Frustrating spins 1/2 and 3/2 on a 6-site fragment of the triangular lattice

Site 1 has spin s = 1/2; sites 2…6 have spin s = 3/2. H = Σ J Sᵢ·Sⱼ over 8 bonds:
J = 3 on 2–3, 3–4, 4–5, 4–6
J = 2 on 1–3
J = x on 1–2, 2–4, 3–5
As x rises from 0, bound the first point x* at which the ground state's total spin changes.

Bounds are rounded outwards (lower ones down, upper ones up), and the intercepts and slopes of the states' lines are rounded up. Percentages come from the printed bounds.

Write H = A + xB. For x ≤ 0, Lieb–Mattis applies to the sublattices {1,2,4} and {3,5,6}, of spins 1/2 + 2×3/2 = 7/2 and 3×3/2 = 9/2, so S = 1. Let E be the lowest energy with S = 1, and F that of the other 8 sectors. Certified diagonalization (<0.1 s) gives, at x = 0:
S | multiplets | energy ≥ | slope ⟨B⟩ ≤
0 | 20 | −31.381 | 4.324
1 | 54 | −35.743 | 4.921
2 | 70 | −34.412 | 4.243
3 | 66 | −31.771 | 3.466
4 | 50 | −26.812 | 3.074
The 4 sectors left out have energy ≥ −18.733.

Split B into solvable pieces, with S(…) summing spins:
  S₂·S(1,4) ≥ −(3/2)×(2 + 1) = −4.5
  S₃·S₅ ≥ −(3/2)×(3/2 + 1) = −3.75
So B ≥ −4.5 − 3.75 = −8.25. By Weyl, F ≥ −34.412 − 8.25x while E's state at x = 0 gives E ≤ −35.742 + 4.921x, so x* ≥ 1.33/13.171 ≥ 0.100.

E and F are concave, so they lie above their chords and below their states' lines ⟨A⟩ + x⟨B⟩. The spin holds while one of E's lines is under F's chords, and has changed once one of F's lines is under E's chords. A coarse scan first finds the spin changed at x = 2, so start there.
x = 2: E ≥ −31.715 with line −21.871 − 4.921x, and F ≥ −31.834 (S = 2) with line −25.519 − 3.157x.
  −35.742 + 4.921x minus F's chord is −1.33 at 0 and 5.934 at 2, so x* ≥ 2×1.33/7.264 ≥ 0.36.
  −25.519 − 3.157x minus E's chord is 10.224 at 0 and −0.118 at 2, so x* ≤ 2×10.224/10.342 ≤ 1.98.
x = 1: E ≥ −31.136 with line −35.069 + 3.935x, and F ≥ −30.97 (S = 2) with line −32.906 + 1.937x.
  [0, 1] is safe: at worst, at 1, −31.134 < −30.970.
  −35.069 + 3.935x minus F's chord is −0.164 at 1 and 4.635 at 2, so x* ≥ 1 + 1×0.164/4.799 ≥ 1.03.
  −25.519 − 3.157x minus E's chord is 2.46 at 1 and −0.118 at 2, so x* ≤ 1 + 1×2.46/2.578 ≤ 1.96.
x = 1.5: E ≥ −30.01 with line −28.846 − 0.775x, and F ≥ −30.735 (S = 2) with line −29.196 − 1.025x.
  −35.069 + 3.935x minus F's chord is −0.164 at 1 and 1.5685 at 1.5, so x* ≥ 1 + 0.5×0.164/1.7325 ≥ 1.04.
  −29.196 − 1.025x minus E's chord is 0.915 at 1 and −0.7235 at 1.5, so x* ≤ 1 + 0.5×0.915/1.6385 ≤ 1.28.
x = 1.2: E ≥ −30.428 with line −34.046 + 3.017x, and F ≥ −30.694 (S = 2) with line −31.636 + 0.786x.
  −35.069 + 3.935x minus F's chord is −0.164 at 1 and 0.347 at 1.2, so x* ≥ 1 + 0.2×0.164/0.511 ≥ 1.064.
  −31.636 + 0.786x minus E's chord is 0.286 at 1 and −0.2648 at 1.2, so x* ≤ 1 + 0.2×0.286/0.5508 ≤ 1.104.
x = 1.08: E ≥ −30.8309 with line −34.7795 + 3.6562x, and F ≥ −30.8316 (S = 2) with line −32.4538 + 1.5021x.
  −34.7795 + 3.6562x minus F's chord is −0.1533 at 1 and 0.000796 at 1.08, so x* ≥ 1 + 0.08×0.1533/0.154096 ≥ 1.0795.
  −32.4538 + 1.5021x minus E's chord is 0.1843 at 1 and −0.000632 at 1.08, so x* ≤ 1 + 0.08×0.1843/0.184932 ≤ 1.0798.

So 1.0795 ≤ x* ≤ 1.0798. The width is 0.028% of the lower end, and Weyl's bound reached 9.3% of that end. To first order in x, S = 2 would cross at (−34.412 + 35.743)/(4.921 − 4.243) ≈ 1.96. Classical spins start to cant near 0.957. Further diagonalization finds a ground state with S = 2 at x = 1.09 and 2; S = 1 at x = 3, 4, 6, 10 and 20.